Handy–Bessis bounds for the asymmetric double well 0.1x⁶ + 0.5x⁵ − 2x³

A particle on the whole line has H = ½p² + V, with V = 0.1x⁶ + 0.5x⁵ − 2x³ and ħ = m = 1. V has a local minimum of −2.07 at x ≈ 1.35; a local minimum of 5.13 at x ≈ −3.17; a local maximum of 6.96 at x ≈ −2.34. Bound the lowest level, E₀.

Bounds, including derived ones, are rounded outwards (lower ones down, upper ones up). Widths come from the printed numbers.

The lowest state has no node, so μₜ = ∫xᵗψ dx are the moments of a positive measure. For a test function h, (H − E)h = R with
  R = −0.5h″ + (0.1x⁶ + 0.5x⁵ − 2x³ − E)h.
At E = E₀, ∫Rψ dx = 0. Taking h = xᵗ gives
  0.1μₜ₊₆ + 0.5μₜ₊₅ − 2μₜ₊₃ − Eμₜ − 0.5t(t − 1)μₜ₋₂ = 0
With μ₀ = 1, in terms of E, μ₁, μ₂, μ₃, μ₄ and μ₅,
  μ₆ = 10E + 20μ₃ − 5μ₅
  μ₇ = −50E + 10Eμ₁ − 100μ₃ + 20μ₄ + 25μ₅
  μ₈ = 10 + 250E − 50Eμ₁ + 10Eμ₂ + 500μ₃ − 100μ₄ − 105μ₅
  μ₉ = −50 − 1050E + 30μ₁ + 250Eμ₁ − 50Eμ₂ − 2100μ₃ + 10Eμ₃ + 500μ₄ + 425μ₅

Their Hankel matrix must be positive. For instance,
  μ₄μ₆ − μ₅² = 10Eμ₄ + 20μ₃μ₄ − 5μ₄μ₅ − μ₅² ≥ 0
Where that fails, some h has R > 0, which the integral above forbids at E₀. At E = −1,
  h = x⁶ − 8x⁴ − 2x³ + 20x² − 6x + 20.7
  h″ = 30x⁴ − 96x² − 12x + 40
  R = 0.1x¹² + 0.5x¹¹ − 0.8x¹⁰ − 6.2x⁹ + x⁸ + 25.4x⁷ + 4.07x⁶ − 29.65x⁵ − 11x⁴ − 43.4x³ + 68x² + 0.7
R is positive, with minimum 0.36 at x ≈ 1.33. As h > 0 too, the local energy E + R/h exceeds E, and E₀ > −1 (Barta).
At E = 0.4,
  h = x⁸ − 14x⁶ − 20x⁵ + 70x⁴ + 170x³ − 430x − 350
  h″ = 56x⁶ − 420x⁴ − 400x³ + 840x² + 1020x
  R = 0.1x¹⁴ + 0.5x¹³ − 1.4x¹² − 11x¹¹ − 3x¹⁰ + 80x⁹ + 124.6x⁸ − 183x⁷ − 612.4x⁶ − 167x⁵ + 1042x⁴ + 832x³ − 420x² − 338x + 140
R is positive, with minimum 12 at x ≈ 0.428. Here h changes sign at x ≈ −1.06 and 2.02. Kept only where h < 0, so that hR < 0, the test function is a trial state of energy below E, so E₀ < 0.4.
The table has the best bounds found as more moments are used, each with an exactly checked h. Diagonalization guides the search for E. The interval's width is relative to the first excitation energy, E₁ − E₀ ≈ 1.58.

moments up to | matrix size | E₀ | width | seconds
x⁶ | 4 | ≥ −2.08 | — | 0.02
x⁸ | 5 | ≥ −2.08 | — | 0.03
x¹⁰ | 6 | ≥ −1.49 | — | 0.03
x¹² | 7 | [−0.84, 0.51] | 0.85 | 0.04
x¹⁴ | 8 | [−0.82, 0.17] | 0.63 | 0.04
x¹⁶ | 9 | [−0.66, −0.16] | 0.32 | 0.08
x²⁰ | 11 | [−0.44, −0.27] | 0.11 | 0.1
x²⁴ | 13 | [−0.398, −0.355] | 0.027 | 0.1
x²⁸ | 15 | [−0.383, −0.3719] | 0.0070 | 0.1
x³² | 17 | [−0.3768, −0.3744] | 0.0015 | 0.2
x⁴⁰ | 21 | [−0.376084, −0.37597] | 7.2×10⁻⁵ | 0.4

Any positive factor may multiply both the measure and the test function, which changes the recursion. With moments up to x²⁰, and factors scaled to the diagonalized state's size:

factor | E₀ | width
exp(−0.1x²) | [−0.416, −0.28] | 0.086
exp(−0.2x²) | [−0.406, −0.30] | 0.067
exp(−0.6x²) | [−0.403, −0.355] | 0.030
exp(−0.03x⁴) | [−0.393, −0.342] | 0.032
exp(−0.06x⁴) | [−12.89, −0.353] | 7.9
exp(−0.16x⁴) | ≤ −0.3748 | —

With the factor exp(−0.6x²),
  R = −0.5h″ + 1.2xh′ + (0.1x⁶ + 0.5x⁵ − 2x³ − 0.72x² + 0.6 − E)h
  0.1μₜ₊₆ + 0.5μₜ₊₅ − 2μₜ₊₃ − 0.72μₜ₊₂ + [0.6(2t + 1) − E]μₜ − 0.5t(t − 1)μₜ₋₂ = 0
At E = −0.6,
  h = x⁸ − 2x⁷ − 4x⁶ + 3x⁵ + 8x⁴ + 3x³ + 8x² + 6x + 9
  h′ = 8x⁷ − 14x⁶ − 24x⁵ + 15x⁴ + 32x³ + 9x² + 16x + 6
  h″ = 56x⁶ − 84x⁵ − 120x⁴ + 60x³ + 96x² + 18x + 16
  R = 0.1x¹⁴ + 0.3x¹³ − 1.4x¹² − 3.7x¹¹ + 5.58x¹⁰ + 13.74x⁹ + 9.98x⁸ − 32.76x⁷ − 69.46x⁶ + 49.94x⁵ + 90.24x⁴ − 37.92x³ − 25.68x² + 5.4x + 2.8
R is positive, with minimum 0.19 at x ≈ 0.542. Also h > 0, so E₀ > −0.6.

moments up to | E₀ with this factor | width | seconds
x⁶ | ≥ −2.88 | — | 0.02
x⁸ | [−1.33, 0.84] | 1.4 | 0.03
x¹⁰ | [−1.21, 0.58] | 1.1 | 0.03
x¹² | [−0.99, −0.01] | 0.62 | 0.03
x¹⁴ | [−0.56, −0.01] | 0.35 | 0.05
x¹⁶ | [−0.46, −0.21] | 0.16 | 0.07
x²⁰ | [−0.403, −0.355] | 0.030 | 0.1
x²⁴ | [−0.3808, −0.3713] | 0.0060 | 0.1
x²⁸ | [−0.3769, −0.3749] | 0.0013 | 0.2
x³² | [−0.37628, −0.37592] | 2.3×10⁻⁴ | 0.3
x⁴⁰ | [−0.376058, −0.3760464] | 7.3×10⁻⁶ | 0.5

E₀ is concave in the coefficient of x⁶ in V, with slope ⟨x⁶⟩. The same method gives E₀ ≥ −0.398588 at 0.095 and E₀ ≥ −0.354417 at 0.105. The chords to E₀ ≤ −0.3760464 at 0.1 put ⟨x⁶⟩ in [4.32, 4.51], and diagonalization gives 4.41.

Perturbation theory about the oscillator 0.72x², whose lowest state is exp(−0.6x²), multiplies that state by 1 + h₁ + h₂ + …, with
  h₁ = (14000x + 3309x² + 5600x³ − 750x⁴ − 1440x⁵ − 240x⁶)/17280
Its partial sums, of the terms as rounded, compare with the best bounds on E₀ as follows.

order | energy term | sum | (sum − nearer bound)/(E₁ − E₀)
0 and 1 | 2353/5760 ≈ 0.409 | 0.409 | 0.50
2 | ≈ −0.627 | −0.218 | 0.10
3 | ≈ 0.580 | 0.362 | 0.47
4 | ≈ −16.213 | −15.851 | −9.8
5 | ≈ 508.623 | 492.772 | 310

Let E* be the lowest level for V = 0.1x⁶ + 0.25x⁵ − 2x³. With test functions exp(−0.6x²) h,
  R = −0.5h″ + 1.2xh′ + (0.1x⁶ + 0.25x⁵ − 2x³ − 0.72x² + 0.6 − E)h
  0.1μₜ₊₆ + 0.25μₜ₊₅ − 2μₜ₊₃ − 0.72μₜ₊₂ + [0.6(2t + 1) − E]μₜ − 0.5t(t − 1)μₜ₋₂ = 0
  μ₆ = −6 + 10E + 7.2μ₂ + 20μ₃ − 2.5μ₅
  μ₇ = 15 − 25E − 18μ₁ + 10Eμ₁ − 18μ₂ − 42.8μ₃ + 20μ₄ + 6.25μ₅
  μ₈ = −27.5 + 62.5E + 45μ₁ − 25Eμ₁ + 15μ₂ + 10Eμ₂ + 107μ₃ − 42.8μ₄ + 4.375μ₅
At E = −3.2,
  h = x² − x + 0.6
  h′ = 2x − 1
  h″ = 2
  R = 0.1x⁸ + 0.15x⁷ − 0.19x⁶ − 1.85x⁵ + 1.28x⁴ − 0.48x³ + 5.768x² − 5x + 1.28
R is positive, with minimum 0.058 at x ≈ 1.69. Also h > 0, so E* > −3.2.
At E = −0.8,
  h = x⁶ − 4x⁴ − 3x³ − 3x + 0.2
  h′ = 6x⁵ − 16x³ − 9x² − 3
  h″ = 30x⁴ − 48x² − 18x
  R = 0.1x¹² + 0.25x¹¹ − 0.4x¹⁰ − 3.3x⁹ − 1.47x⁸ + 7.7x⁷ + 16.75x⁶ + 2.21x⁵ − 33.8x⁴ − 13.24x³ + 23.856x² + 1.2x + 0.28
R is positive, with minimum 0.12 at x ≈ 1.02. Here h changes sign at x ≈ 0.0663 and 2.35, so E* < −0.8.
Moments up to x⁴⁰ put E* in [−1.746067, −1.7460565], and E* − E₀ in [−1.3700206, −1.3699985].